Enclosing the natural occupation numbers of methyl benzoate

Methyl benzoate, C₈H₈O₂, has the SMILES COC(=O)c1ccccc1, whose order numbers its heavy atoms. Its heavy atoms are held planar, with these (x, y, z) in Å and their images under x → −x: C1 (0, 0.46, −3.43), O2 (0, 0.64, −2.00), C3 (0, −0.50, −1.27), O4 (0, −1.61, −1.78), C5 (0, −0.24, 0.19), C6 (0, 1.06, 0.73), C7 (0, 1.24, 2.11), C8 (0, 0.13, 2.96), C9 (0, −1.16, 2.43), C10 (0, −1.35, 1.05), H on C1 (0.89, −0.10, −3.74), H on C1 (0, 1.46, −3.85). The other hydrogens lie on the outer bisectors, with C–H = 1.09 Å. π means odd in x. Ĥ is the Coulomb Hamiltonian of 8 of its 12 valence π electrons (64 electrons in all are frozen) in 8 orbitals: π₃² π₄² π₅² π₆² of Hartree–Fock (RHF) in 6-31G, and the lowest 4 of the 5 virtual π combinations closest to the STO-3G space. Its rounded integrals define a finite-basis problem, not the continuum one. Energies are in mEh, with totals counted from E(RHF) = −457.156 Eh. The Fock levels are π₃ −504, π₄ −457 (46% on O2), π₅ −349 (33% on C5), π₆ −346, π₇ 154 (23% on C3), π₈ 226, π₉ 297 (33% on C3) and π₁₀ 459 (20% on C5). Percentages are uncertified weights of orbitals on atoms and, below, of vectors in excitations i → a of the RHF determinant (only the largest are listed).

ψ is the lowest of 1764 ¹A′ states (in Cs), and n₁ ≥ … ≥ n₈ are the eigenvalues of its spin-summed one-electron density matrix. Given sharp floors L under its energy and β under the next level, bound them from the energies E and occupations of trial states φ: the normalized Møller–Plesset wavefunctions through a given order. Bounds are rounded outwards. Widths are taken from the printed bounds; other table entries, intermediate steps and diagnostics use unrounded values.

As an exception, sums of occupations come from their rounded bounds. The margin (±) from Weyl's inequality is rounded up.

The second ¹A′ level (43% π₆ → π₇), rounded down, is β = 162. A verified Cholesky factorization of Ĥ − β plus a rank-one term proves that only ψ lies below it (this step needs the whole matrix, and is not timed below). A converged Temple bound gives L ≈ −72.299. By Eckart, the angle between φ and ψ has sin²θ ≤ (E − L)/(β − L). Half of any orbital's occupation is a probability, sin²α, and no measurement separates two states by more than their angle, so α moves by at most θ. By min–max this holds for each n_k.

Order 2 lies 4.4687 above L, so θ ≤ arcsin √(4.4687/234.299) ≈ 0.1386. Its n₅ = 0.0465 has α = 0.1531, so ψ's lies between 2 sin²(0.1531 − θ) and 2 sin²(0.1531 + θ), in [0.0004, 0.1654]. Its n₄ = 1.9526 has α = 1.4162, so ψ's lies between 2 sin²(1.4162 − θ) and 2 sin²(1.4162 + θ), in [1.832, 2]. Weyl's inequality with the trace distance gives only n₅ = 0.0465 ± 0.277, which does not even prove it positive. The last column divides by the uncertified true n₅ = 0.0777.
φ | dimension | ms to find φ | E − L | θ ≤ | true θ (uncertified) | n₄ of φ | of ψ | n₅ of φ | of ψ | width/n₅
RHF | 1 | <0.1 | 72.3 | 0.589 | 0.32 | 2 | [1.382, 2] | 0 | [0, 0.618] | 8.0
order 1 | 153 | 3 | 15.0 | 0.257 | 0.16 | 1.9734 | [1.735, 2] | 0.0262 | [0, 0.263] | 3.4
order 2 | 1195 | 6 | 4.47 | 0.139 | 0.088 | 1.9526 | [1.832, 2] | 0.0465 | [0.0004, 0.1654] | 2.1
order 3 | 1747 | 9 | 1.37 | 0.0766 | 0.048 | 1.9394 | [1.876, 1.981] | 0.0596 | [0.018, 0.123] | 1.4
order 4 | 1764 | 11 | 0.406 | 0.0417 | 0.026 | 1.9315 | [1.897, 1.959] | 0.0678 | [0.040, 0.102] | 0.80
order 6 | 1764 | 16 | 0.0299 | 0.0113 | 0.0065 | 1.9244 | [1.915, 1.933] | 0.0752 | [0.066, 0.085] | 0.24
order 8 | 1764 | 22 | 0.00163 | 0.00264 | 0.0014 | 1.9225 | [1.9204, 1.9246] | 0.0773 | [0.0752, 0.0794] | 0.054

With order 8's θ ≤ 0.00264:
occupation | φ's natural orbital | in φ | α | in ψ
n₁ | 79% π₄ | 1.9868 | 1.4893 | [1.9858, 1.9876]
n₂ | 78% π₃ | 1.9670 | 1.4420 | [1.9656, 1.9684]
n₃ | 97% π₅ | 1.9244 | 1.3751 | [1.9223, 1.9264]
n₄ | 98% π₆ | 1.9225 | 1.3727 | [1.9204, 1.9246]
n₅ | 72% π₇ | 0.0773 | 0.1979 | [0.0752, 0.0794]
n₆ | 96% π₈ | 0.0758 | 0.1960 | [0.0738, 0.0779]
n₇ | 59% π₁₀ | 0.0297 | 0.1221 | [0.0284, 0.0310]
n₈ | 46% π₉ | 0.0165 | 0.0910 | [0.0155, 0.0175]

The weak occupations, from n₅ on, add up to [0.192, 0.206], while 8 less the others gives [0.193, 0.206]. Between 0.02 and 1.98, a common rule for choosing active orbitals, lie n₂ to n₇, and provably no others. Lowering L by 0.1 would widen n₅ to [0.062, 0.095], by 1 to [0.034, 0.136] and by 10 to [0, 0.306].